Bounds on the magnetization curve of the spin-1/2 Heisenberg antiferromagnet on a partly bond-decorated Union Jack lattice, J = (1, 1/3, 1)

Spins 1/2 sit on the infinite Union Jack lattice with an extra site on each bond of one kind. Its 2D cell has six sites (A, B, C1 to C4), and A(1,0) is A shifted by (1,0) cells. Each cell's ten bonds form three symmetry classes:
class 1, J₁ = 1: A–A(1,0), A–A(0,1) (original bonds, making a connected net)
class 2, J₂ = 1/3: A–C1, A–C2, A–C3, A–C4(1,−1) (making four-arm stars)
class 3, J₃ = 1: B–C1, B–C2(0,1), B–C3(−1,0), B–C4 (making four-arm stars)
H = Σ J Sᵢ·Sⱼ − h Σ Sᶻᵢ counts each bond once, with ħ = 1. Bound the ground-state energy per site e at every h ≥ 0, and the field h* at which all spins become polarized.

Decimal bounds and ranges are rounded outwards (lower ends down, upper ends up), the cone's coefficient of sin²θ up and its highest h down. Gaps and the trial energy's size come from the rounded bounds.

Let c₁, c₂, c₃ be the mean of ⟨S·S⟩ over each class, and m that of ⟨Sᶻ⟩, which by site letter is m = (1/6)m(A) + (1/6)m(B) + (2/3)m(C). Then e = (1/3)c₁ + (2/9)c₂ + (2/3)c₃ − hm. A piece with total spin T has Tᶻ ≤ T, so any rising line under its levels, plotted against T, is an operator inequality in Tᶻ. Averaged over the piece's symmetry copies, it holds for these means in any state. S₁, S₂, … are a piece's spins as listed, and a sum of spins shares its letter with its quantum number.

The bond A–A(1,0) has levels −3/4, 1/4 at T = 0, 1, so c₁ ≥ max[−3/4, 2m(A) − 3/4].
The bond A–C1 likewise gives c₂ ≥ max[−3/4, m(A) + m(C) − 3/4].
The bond B–C1 likewise gives c₃ ≥ max[−3/4, m(B) + m(C) − 3/4].
(a) On the four-arm star {B, C1, C4, C2(0,1), C3(−1,0)}, K = S₂+S₃+S₄+S₅ and T = S₁+K give S₁·K = (1/2)T(T+1) − (1/2)K(K+1) − 3/8. Its lowest level for each T is −1, −3/2, 1 at T = 1/2, 3/2, 5/2, and Tᶻ averages to m(B) + 4m(C). So
  4c₃ ≥ max[−3/2, (5/2)m(B) + 10m(C) − 21/4].
(b) On the eight-arm star {A, C1, C2, C3, A(1,0), A(−1,0), A(0,1), A(0,−1), C4(1,−1)}, K = S₂+…+S₉ and T = S₁+K give S₁·K = (1/2)T(T+1) − (1/2)K(K+1) − 3/8. Its lowest level for each T is −1, −3/2, −2, −5/2, 2 at T = 1/2, 3/2, 5/2, 7/2, 9/2, and Tᶻ averages to 5m(A) + 4m(C). So
  4c₁ + 4c₂ ≥ max[−5/2, (45/2)m(A) + 18m(C) − 73/4].
(c) On the square {A, A(1,1), A(1,0), A(0,1)} (opposite corners first), K = S₁+S₂, L = S₃+S₄ and T = K+L give K·L = (1/2)T(T+1) − (1/2)L(L+1) − (1/2)K(K+1). Its lowest level for each T is −2, −1, 1 at T = 0, 1, 2, and Tᶻ averages to 4m(A). So
  4c₁ ≥ max[−2, 4m(A) − 2, 8m(A) − 3].
(d) The four-arm star {A, C1, C2, C3, C4(1,−1)} has the levels of (a), and Tᶻ averages to m(A) + 4m(C). So
  4c₂ ≥ max[−3/2, (5/2)m(A) + 10m(C) − 21/4].

Minimizing e under these, with c₁ ≤ 1/4, c₂ ≤ 1/4, c₃ ≤ 1/4, |m(A)| ≤ 1/2, |m(B)| ≤ 1/2 and |m(C)| ≤ 1/2, gives a broken line:
h | optimal c₁, c₂, c₃ | optimal m(A), m(B), m(C) | e ≥
0 to 2/3 | −1/2, −1/8, −3/8 | 0, 0, 3/8 | −4/9 − (1/4)h
2/3 to 118/45 | −3/8, −1/4, −3/8 | 1/8, 0, 3/8 | −31/72 − (13/48)h
118/45 to 26/9 | −7/18, −17/72, −17/72 | 1/9, 1/9, 29/72 | −55/162 − (11/36)h
26/9 to 35/12 | −1/4, −1/16, −1/16 | 1/4, 1/4, 7/16 | −5/36 − (3/8)h
35/12 to 29/6 | −1/4, 3/32, 1/4 | 1/4, 1/2, 1/2 | 5/48 − (11/24)h
above 29/6 | 1/4, 1/4, 1/4 | 1/2, 1/2, 1/2 | 11/36 − (1/2)h
As e is concave in h, and its slope is at least −1/2, only the corners need proof, each by a positive combination of the inequalities. For example:
  h = 0: e = (2/3)c₃ + (2/9)(c₁ + c₂) + (1/9)c₁ ≥ −1/4 − 5/36 − 1/18 = −4/9
  h = 26/9: e = (2/81)(c₂ − m(A) − m(C)) + (14/81)(c₃ − m(B) − m(C)) + (5/81)(8c₃ − 5m(B) − 20m(C)) + (1/3)(c₁ − m(A)) + (2/81)(8c₂ − 5m(A) − 20m(C)) ≥ −1/54 − 7/54 − 35/54 − 1/6 − 7/27 = −11/9
  h = 29/6: e = (5/36)(−m(B)) + 2(−m(C)) + (1/3)(c₁ − 2m(A)) + (2/3)(c₃ − m(B) − m(C)) + (1/36)(8c₂ − 5m(A) − 20m(C)) ≥ −5/72 − 1 − 1/4 − 1/2 − 7/24 = −19/9

Trial states give upper bounds. In the cone state the spins have azimuth 0° at A, 90° at B, 255° at C1, 105° at C2, 105° at C3, 255° at C4, advancing by 180° and 180° per cell along the axes, and one polar angle θ. So e ≤ −0.2586 sin²θ + (11/36) cos²θ − (1/2)h cos θ, which is least at cos θ ≈ 0.4431 h, up to 1.
State 1 has B down and the rest up: c₁ = 1/4, c₂ = 1/4, c₃ = −1/4 and m = 1/3, so e ≤ −1/36 − (1/3)h.
State 2 has all spins up: c₁ = 1/4, c₂ = 1/4, c₃ = 1/4 and m = 1/2, so e ≤ 11/36 − (1/2)h.

The pieces are added one at a time below. Gaps are relative to 0.258, the size of the trial energy at h = 0. The last column is what the inequalities allow once e is at most the trial energy, before that is rounded.
h | e ≥ from bonds | with (a) | with (b) | with (c) | with (d) | e ≤ | gap | m over its saturated value
0 | −0.917 | −0.667 | −0.473 | −0.445 | −0.445 | −0.258 (cone) | 72% | ≤ 0.67
1 | −1.084 | −0.855 | −0.723 | −0.702 | −0.702 | −0.369 (cone) | 129% | ≤ 0.91
2 | −1.306 | −1.084 | −0.991 | −0.973 | −0.973 | −0.701 (cone) | 105% | 0.25 to 1.00
3 | −1.556 | −1.389 | −1.341 | −1.303 | −1.271 | −1.194 (state 2) | 30% | 0.50 to 1.00
4 | −1.806 | −1.806 | −1.778 | −1.750 | −1.730 | −1.694 (state 2) | 14% | 0.85 to 1.00

Above h = 29/6 the lower bound equals the polarized state's energy, so h* ≤ 29/6. The cone is lower than that state up to h = 2.256. Small tilts εu, with u = 1, 0, 0, 0, 0, 0 on A, B, C1, C2, C3, C4 and reversed with each step along the first or second axis, do better. As Σ(uᵢ − uⱼ)² is 8, 4 and 0 by class, they change a cell's energy by ε²/2 times hΣSᵢuᵢ² − ΣJSᵢSⱼ(uᵢ − uⱼ)² = (1/2)h − 7/3, which is negative for h < 14/3. So 4.666 ≤ h* ≤ 4.834.